Pairing of 10 active electrons in shells of a circular disc: quasi-spin bounds

Above 13 frozen levels, the model keeps four levels at ε = 0, 0.1, 1.3, 1.7 (in model units), with room for Ω = 2, 2, 2, 1 time-reversed pairs. All 10 electrons are paired (seniority 0). With p_j pairs in level j, and S₊ = Σ S_j₊ creating a pair in any state,
H = 0.2 p₂ + 2.6 p₃ + 3.4 p₄ − G S₊S₋, G = 0.4.
Bound the lowest energy E in this sector.

Bounds are rounded outwards (lower ones down, upper ones up), and the terms that go into them to the safe side. Gaps come from the printed numbers, unless stated otherwise.

The levels are quasi-spins 1, 1, 1, 1/2, with S_j₊S_j₋ = p_j(Ω_j − p_j + 1). The Fermi sea p = (2, 2, 1, 0) gives E ≤ 3 − 0.4·(2·1 + 2·1 + 1·2) = 0.6. The total quasi-spin is ≤ 7/2, so its Casimir gives S₊S₋ ≤ 5·3 = 15 and E ≥ 3 − 0.4·15 = −3. The state φ that attains 15 fills each level to 5/7, and has energy (5/7)·9 − 6 ≤ 0.429.

Cauchy–Schwarz. Here the hole ordering S₊S₋ = S₋S₊ + 3 does better. With weights w = 0.167, 0.175, 0.368, 0.29 of sum 1, S₋S₊ ≤ Σ S_j₋S_j₊/w_j, so H ≥ Σ f_j(p_j) − 1.2 with convex f_j:
f₁ = −(0.4/0.167)(p + 1)(2 − p), increments 0, 4.790
f₂ = 0.2 p − (0.4/0.175)(p + 1)(2 − p), increments 0.200, 4.771
f₃ = 2.6 p − (0.4/0.368)(p + 1)(2 − p), increments 2.600, 4.774
f₄ = 3.4 p − (0.4/0.29)(p + 1)(1 − p), increments 4.779
The 5 smallest increments end at 4.774 (next: 4.779) and give p = (1, 2, 2, 0), so E ≥ −4.7905 + 0.4 + 5.2 − 1.3794 − 1.2 ≥ −1.770.

Schur complement. The state φ draws 5 of 7 places without replacement, so its energy variance is (5·2/6)·[25.16/7 − (9/7)²] ≤ 3.2354. Orthogonal to φ the quasi-spin is ≤ 5/2, so S₊S₋ ≤ 4·2 and H ≥ 3 − 0.4·8 = −0.2. With φ's energy rounded down, the lower root of (0.4285 − E)(−0.2 − E) = 3.2354 gives E ≥ −1.712.

Two-level pieces. Write H as a sum of three pieces, each with one step of the spectrum and a share of G, so that E is at least the sum of their minima. With q pairs above level k, a piece is tridiagonal in q, for two quasi-spins that Perron–Frobenius makes maximal.
k | piece | quasi-spins | q | lowest ≥
1 | 0.2 q − 0.008 S₊S₋ | 1, 5/2 | 3 to 5 | 0.5071
2 | 2.4 q − 0.32 S₊S₋ | 2, 3/2 | 1 to 3 | −0.6917
3 | 0.8 q − 0.072 S₊S₋ | 3, 1/2 | 0 to 1 | −0.7983
Piece 1 has diagonal (0.512, 0.72, 0.96) and off-diagonal −0.008·(4, √10). Shifted by −0.5071, its pivots are 0.00490, 0.00392, 0.29 > 0.
Piece 2 has diagonal (0.16, 1.6, 4.32) and off-diagonal −0.32·(4, √18). Shifted by 0.6917, its pivots are 0.852, 0.368, 0.0032 > 0.
Piece 3 has diagonal (−0.72, −0.136) and off-diagonal −0.072·(√10). Shifted by 0.7983, its pivots are 0.0783, 0.00023 > 0.
Summing all three, E ≥ −0.983.

Barta. No off-diagonal element of H is positive, so E is at least the least local energy Hψ/ψ of any ψ > 0. With the amplitude Π x_j^p_j on each placement of the 5 pairs, Hψ/ψ = Σ 2ε_j p_j − G[5 + (Σ p_j/x_j)(Σ (Ω_j − p_j) x_j)]. For x = 1, 0.958, 0.452, 0.298, the five lowest of the 9 fillings p and the highest are
(2, 0, 2, 1): 8.6 − 0.4·(5 + 9.7805·1.916) ≥ −0.896
(0, 2, 2, 1): 9 − 0.4·(5 + 9.8682·2) ≥ −0.895
(1, 1, 2, 1): 8.8 − 0.4·(5 + 9.8244·1.958) ≥ −0.895
(2, 2, 0, 1): 3.8 − 0.4·(5 + 7.4434·0.904) ≥ −0.892
(2, 2, 1, 0): 3 − 0.4·(5 + 6.3001·0.75) ≥ −0.891
(1, 2, 2, 0): 5.6 − 0.4·(5 + 7.5125·1.298) ≥ −0.301
So E ≥ −0.896.

The projected BCS state (S₁₊ + 0.95 S₂₊ + 0.4 S₃₊ + 0.28 S₄₊)⁵|0⟩/5! has a squared norm of about 0.509, the t⁵ coefficient of (1 + t)² (1 + 0.9025 t)² (1 + 0.16 t)² (1 + 0.0784 t). It has ⟨p⟩ ≈ 1.82, 1.80, 1.07, 0.316 and, from unrounded values, Σ 2ε_j⟨p_j⟩ ≤ 4.21179 and ⟨S₊S₋⟩ ≥ 12.38317, so E ≤ 4.21179 − 0.4·12.38317 ≤ −0.7414. Barta's least and greatest local energies Hψ/ψ for a converged ψ > 0 (9 components, 10 ms) give −0.7452 ≤ E ≤ −0.7451, with ⟨p⟩ ≈ 1.82, 1.80, 1.07, 0.315. That upper bound is a gain of 1.3451 on the sea, of which this projected state misses 0.28%.

The column G = 0.4 gives the gap from each lower bound above to −0.7451, as a share of that gain. The other two use their own gains, and retuned, unrounded bounds.
method | G = 0.1 | G = 0.4 | G = 1.6 | time
Casimir | 1067% | 168% | 28% | <1 ms
Cauchy–Schwarz | 388% | 76% | 29% | 30 ms
Schur | 1318% | 72% | 0.89% | <1 ms
two-level pieces | 127% | 18% | 0.69% | 40 ms
Barta | 66% | 11% | 0.52% | 10 ms